BeC₄²⁷⁺ as a square pyramid: a two-sided bound from Temple's inequality, with the next level bounded by Sturmians

An electron moves around these fixed nuclei, with positions (x, y, z) in bohr:
  1: charge 4 at (0, 0, 0.182)
  2: charge 6 at (0.198, 0, −0.014)
  3: charge 6 at (0, 0.198, −0.014)
  4: charge 6 at (−0.198, 0, −0.014)
  5: charge 6 at (0, −0.198, −0.014)
E is the ground-state energy. In atomic units, without the constant repulsion between the nuclei, H = −∇²/2 + V, where V is the sum over the nuclei of −(charge)/(distance from the nucleus). Write Δ for ∇².
A variational calculation with many Gaussians gives E ≈ −105.14 (computed). It guides the search, but the proof does not rely on it. The task is to bound E from both sides, without a basis set. Proved bounds are rounded outwards at each step, and the window comes from the printed bounds.

Let E₁ be the next level among states that are even in x and y, as the lowest one is. On these states (H − E)(H − E₁) ≥ 0, as no level lies between. For a trial state with mean ⟨H⟩ < E₁ and variance σ² = ⟨H²⟩ − ⟨H⟩², that gives
  ⟨H⟩ − σ²/(E₁ − ⟨H⟩) ≤ E ≤ ⟨H⟩ (Temple's inequality).
E₁ may be replaced by a proved lower bound that is still above ⟨H⟩, but not by a variational estimate, which is too high. So first bound E₁ from below.

Let T = (k² − ∇²)/2. By the Birman–Schwinger principle, H has as many levels below −k²/2 as −kT⁻¹V has eigenvalues above k. For one nucleus of charge Z, that operator's eigenvalues are Z/n, and its eigenfunctions are the Sturmians of shell n, which are hydrogen-like orbitals that all have the exponent k. Keep the shells n ≤ N on each nucleus, and raise its other eigenvalues to Z/(N + 1). In the inner product ⟨f|T|g⟩, that gives
  −kT⁻¹V ≤ C + F,
where the number C is the sum of Z/(N + 1) over the nuclei, and F is the sum of Z(1/n − 1/(N + 1)) times the projection on each shell that is kept. F has finite rank, so its eigenvalues are those of a small matrix of the Sturmians' overlaps. These are polynomials times exponentials, such as (1 + kR) exp(−kR) for two 1s Sturmians a distance R apart. If C plus F's second largest eigenvalue on these states is at most k, then E₁ ≥ −k²/2. Each step tries one more shell on each group of nuclei, up to N = 3, and keeps the best if it gains enough. Here are the smallest such k, rounded up, as shells are added, where N is listed for the groups of nuclei {1} and {2, 3, 4, 5}:
  N | size of the matrix | C | k | F's two largest eigenvalues | −k²/2, rounded down
  1, 1 | 3 | 14.000 | 16.8 | 3.388, 2.720 | −142
  2, 1 | 5 | 13.333 | 16 | 3.652, 2.666 | −128
  1, 2 | 9 | 10.000 | 13.6 | 5.806, 3.514 | −93 (kept)
  2, 2 | 11 | 9.333 | 12.8 | 6.596, 3.437 | −82
  1, 3 | 21 | 8.000 | 12.1 | 8.337, 4.036 | −74 (kept)
  2, 3 | 23 | 7.333 | 11.6 | 9.157, 4.185 | −68 (kept)
One more step, not shown, raises the bound by less than 5% of its distance from the computed E, so it is not kept. At k = 11.6, the condition was verified in interval arithmetic, which proves E₁ ≥ −68.

Terms that are alike share a coefficient, and are written as sums:
  Σ is over all the nuclei
  Σ_A is over nucleus 1
  Σ_K is over the pairs (1, 2), (1, 3), (1, 4) and (1, 5), 0.28 apart
  Σ_L is over the pairs (2, 3), (2, 5), (3, 4) and (4, 5), 0.28 apart
  Σ_M is over the pairs (2, 4) and (3, 5), 0.40 apart
  Σ_T is over the triples (1, 2, 3), (1, 2, 5), (1, 3, 4) and (1, 4, 5)
  Σ_U is over the triples (1, 2, 4) and (1, 3, 5)
Inside a sum, a, b and d are the electron's distances from the first, second and third nucleus. So |∇a| = 1 and Δa = 2/a, and c = ∇a·∇b is the cosine of the angle between the directions to the two nuclei. Also r² = x² + y² + z².

Now take ψ = P, with P a combination of Slater-like functions, so that Hψ = VP − ΔP/2. The variance is the mean square of Hψ/ψ − ⟨H⟩, the deviation of the local energy. The tables of regions show where that is large, but do not steer the search. Each round scans a fixed list of functions, with exponents and constants sized from the variational calculation, skipping any that are nearly combinations of those in use. Of the candidates that do not raise ⟨H⟩ too far, it keeps the one that gives the least σ². The others shown are sampled afterwards, favouring a low σ² or ⟨H⟩ but leaving out near-ties with the one kept. These rounds are only computed, and the last state is then treated rigorously.

Using the computed E, draw an exponent at random near 0.9√(−2E), and round it. Start with equal orbitals on all the nuclei, P = Σ(exp(−13a)).
Then ⟨H⟩ ≈ −94.8 and σ² ≈ 5000. Temple's correction is about 5000/27 ≈ 190.

Round 1. The variance comes from these regions:
  region | probability | share of σ² | mean deviation there
  within 0.1 of nucleus 1 | 9% | 27% | 50
  within 0.1 of nucleus 2, 3, 4 or 5 | 31% | 60% | 38
  in between | 59% | 13% | −28
  over 0.3 from every nucleus | 1% | under 0.5% | −15
Some of the candidates have these Laplacians:
  f = exp(−13√(0.1 + r²)), Δf = (169r²/(0.1 + r²) + 13r²/((0.1 + r²)√(0.1 + r²)) − 39/√(0.1 + r²)) exp(−13√(0.1 + r²)).
  f = Σ_M(exp(−6.5a − 6.5b)), Δf = Σ_M((−13/a − 13/b + 84.5(1 + c)) exp(−6.5a − 6.5b)).
  f = Σ_M((a + b) exp(−6.5a − 6.5b)), Δf = Σ_M((2/a − 13(a + b)/a + 2/b − 13(a + b)/b − 26(1 + c) + 84.5(1 + c)(a + b)) exp(−6.5a − 6.5b)).
  f = Σ_L((a² − b²) exp(−40a) + (b² − a²) exp(−40b)), Δf = Σ_L((−240a + 80b²/a + 1600a² − 1600b² + 160bc) exp(−40a) + (80a²/b − 240b − 1600a² + 160ac + 1600b²) exp(−40b)).
  f = Σ_M(exp(−2.6a − 10.4b) + exp(−10.4a − 2.6b)), Δf = Σ_M((−5.2/a − 20.8/b + 6.76(17 + 8c)) exp(−2.6a − 10.4b) + (−20.8/a − 5.2/b + 6.76(17 + 8c)) exp(−10.4a − 2.6b)).
  f = Σ_K((b − a) exp(−13b)), Δf = Σ_K((−2/a + 2/b − 52 + 26a/b − 169a + 169b + 26c) exp(−13b)).
With the coefficients that minimize σ² for each of the 90 candidates, the results include:
  function | its coefficient | ⟨H⟩ | σ²
  exp(−13√(0.1 + r²)) | 120 | −104.41 | 101
  Σ_M(exp(−6.5a − 6.5b)) | 28 | −103.97 | 112
  Σ_M((a + b) exp(−6.5a − 6.5b)) | 40 | −104.09 | 77.5
  Σ_L((a² − b²) exp(−40a) + (b² − a²) exp(−40b)) | 1.7 | −96.95 | 2750
  Σ_M(exp(−2.6a − 10.4b) + exp(−10.4a − 2.6b)) | −15 | −102.12 | 542
  Σ_K((b − a) exp(−13b)) | 2.1 | −98.69 | 2390
Keep Σ_M((a + b) exp(−6.5a − 6.5b)). Rounded, P = Σ(exp(−13a)) + 40 Σ_M((a + b) exp(−6.5a − 6.5b)).
Then ⟨H⟩ ≈ −104.1 and σ² ≈ 78. Temple's correction is about 78/36 ≈ 2.2.

Round 2. The variance comes from these regions:
  region | probability | share of σ² | mean deviation there
  within 0.1 of nucleus 1 | 4% | 14% | −6
  within 0.1 of nucleus 2, 3, 4 or 5 | 20% | 17% | −6
  in between | 73% | 60% | 1
  over 0.3 from every nucleus | 3% | 9% | 16
Some of the candidates have these Laplacians:
  f = Σ_L((a − b)² exp(−6.5a − 6.5b)), Δf = Σ_L((4(a − b)/a − 13(a − b)²/a − 4(a − b)/b − 13(a − b)²/b + 4(1 − c) + 84.5(1 + c)(a − b)²) exp(−6.5a − 6.5b)).
  f = Σ_M((a + b)² exp(−6.5a − 6.5b)), Δf = Σ_M((4(a + b)/a − 13(a + b)²/a + 4(a + b)/b − 13(a + b)²/b + 4(1 + c) − 52(1 + c)(a + b) + 84.5(1 + c)(a + b)²) exp(−6.5a − 6.5b)).
  f = Σ_M(ab exp(−6.5a − 6.5b)), Δf = Σ_M((2a/b + 2b/a − 13a(2 + c) − 13b(2 + c) + 2c + 84.5ab(1 + c)) exp(−6.5a − 6.5b)).
With the coefficients that minimize σ² for each of the 89 candidates, the results include:
  function | its coefficient | ⟨H⟩ | σ²
  Σ_L((a − b)² exp(−6.5a − 6.5b)) | 9.2 | −104.02 | 74.6
  Σ_T(exp(−4.4a − 4.4b − 4.4d)) | 4.3 | −104.85 | 37.8
  Σ_M((a + b)² exp(−6.5a − 6.5b)) | −39 | −104.59 | 40.6
  Σ_M(ab exp(−6.5a − 6.5b)) | −190 | −104.50 | 38.7
Keep Σ_T(exp(−4.4a − 4.4b − 4.4d)). Rounded, P = Σ(exp(−13a)) + 30 Σ_M((a + b) exp(−6.5a − 6.5b)) + 4 Σ_T(exp(−4.4a − 4.4b − 4.4d)).
Then ⟨H⟩ ≈ −104.9 and σ² ≈ 38. Temple's correction is about 38/37 ≈ 1.0.

Round 3. The variance comes from these regions:
  region | probability | share of σ² | mean deviation there
  within 0.1 of nucleus 1 | 6% | 44% | 8
  within 0.1 of nucleus 2, 3, 4 or 5 | 19% | 23% | −6
  in between | 73% | 26% | 0.7
  over 0.3 from every nucleus | 2% | 7% | 11
Some of the candidates have these Laplacians:
  f = Σ_K(exp(−10.4a − 2.6b)), Δf = Σ_K((−20.8/a − 5.2/b + 6.76(17 + 8c)) exp(−10.4a − 2.6b)).
  f = Σ_K(exp(−6.5a − 6.5b)), Δf = Σ_K((−13/a − 13/b + 84.5(1 + c)) exp(−6.5a − 6.5b)).
With the coefficients that minimize σ² for each of the 88 candidates, the results include:
  function | its coefficient | ⟨H⟩ | σ²
  Σ_U(abd exp(−4.4a − 4.4b − 4.4d)) | −140 | −104.944 | 32.6
  Σ_K(exp(−10.4a − 2.6b)) | −0.50 | −105.041 | 12.6
  Σ_M(exp(−2.6a − 10.4b) + exp(−10.4a − 2.6b)) | 7.9 | −105.091 | 6.59
  Σ_K(exp(−6.5a − 6.5b)) | −3.6 | −105.083 | 10.6
Keep Σ_M(exp(−2.6a − 10.4b) + exp(−10.4a − 2.6b)). Rounded, P = Σ(exp(−13a)) + 50 Σ_M((a + b) exp(−6.5a − 6.5b)) + 13 Σ_T(exp(−4.4a − 4.4b − 4.4d)) + 8 Σ_M(exp(−2.6a − 10.4b) + exp(−10.4a − 2.6b)).
Then ⟨H⟩ ≈ −105.10 and σ² ≈ 6.7. Temple's correction is about 6.7/37 ≈ 0.18.

Round 4. The variance comes from these regions:
  region | probability | share of σ² | mean deviation there
  within 0.1 of nucleus 1 | 5% | 9% | within ±0.05
  within 0.1 of nucleus 2, 3, 4 or 5 | 21% | 35% | −1.5
  in between | 72% | 43% | 0.3
  over 0.3 from every nucleus | 2% | 13% | 7
Some of the candidates have these Laplacians:
  f = Σ_K((a − b) exp(−13a)), Δf = Σ_K((2/a − 2/b − 52 + 26b/a + 169a − 169b + 26c) exp(−13a)).
  f = Σ_A(a exp(−20a)), Δf = Σ_A((2/a − 80 + 400a) exp(−20a)).
  f = Σ_L(exp(−20a − 20b)), Δf = Σ_L((−40/a − 40/b + 800 + 800c) exp(−20a − 20b)).
  f = Σ_L(ab exp(−10a − 10b)), Δf = Σ_L((2a/b + 2b/a − 20a(2 + c) − 20b(2 + c) + 2c + 200ab(1 + c)) exp(−10a − 10b)).
With the coefficients that minimize σ² for each of the 87 candidates, the results include:
  function | its coefficient | ⟨H⟩ | σ²
  Σ_M(exp(−13b)/(0.2 + a) + exp(−13a)/(0.2 + b)) | −1.4 | −105.110 | 3.93
  Σ_K((a − b) exp(−13a)) | −0.79 | −105.095 | 6.10
  Σ_A(a exp(−20a)) | no gain (meaning under about 1%)
  Σ_L(exp(−20a − 20b)) | −22 | −105.098 | 5.93
  Σ_L(ab exp(−10a − 10b)) | 260 | −105.122 | 2.01
  Σ_L((a − b)² exp(−6.5a − 6.5b)) | −17 | −105.095 | 6.13
Keep Σ_L(ab exp(−10a − 10b)). Rounded, P = Σ(exp(−13a)) + 22 Σ_M((a + b) exp(−6.5a − 6.5b)) + 10 Σ_T(exp(−4.4a − 4.4b − 4.4d)) + 9 Σ_M(exp(−2.6a − 10.4b) + exp(−10.4a − 2.6b)) + 260 Σ_L(ab exp(−10a − 10b)).
Then ⟨H⟩ ≈ −105.123 and σ² ≈ 2.0. Temple's correction is about 2.0/37 ≈ 0.054.
One more round finds a smaller σ², but it is below the search's preset floor on σ², so that state is not kept, and the search stops.

For the last state kept, integration with interval arithmetic on boxes, with separate bounds at the nuclei and far away, gives −105.1271 ≤ ⟨H⟩ ≤ −105.1183 and σ² ≤ 2.03. Temple's correction is at most 2.03/37.1 ≤ 0.0548, which proves −105.1819 ≤ E ≤ −105.1183, a window of 0.064.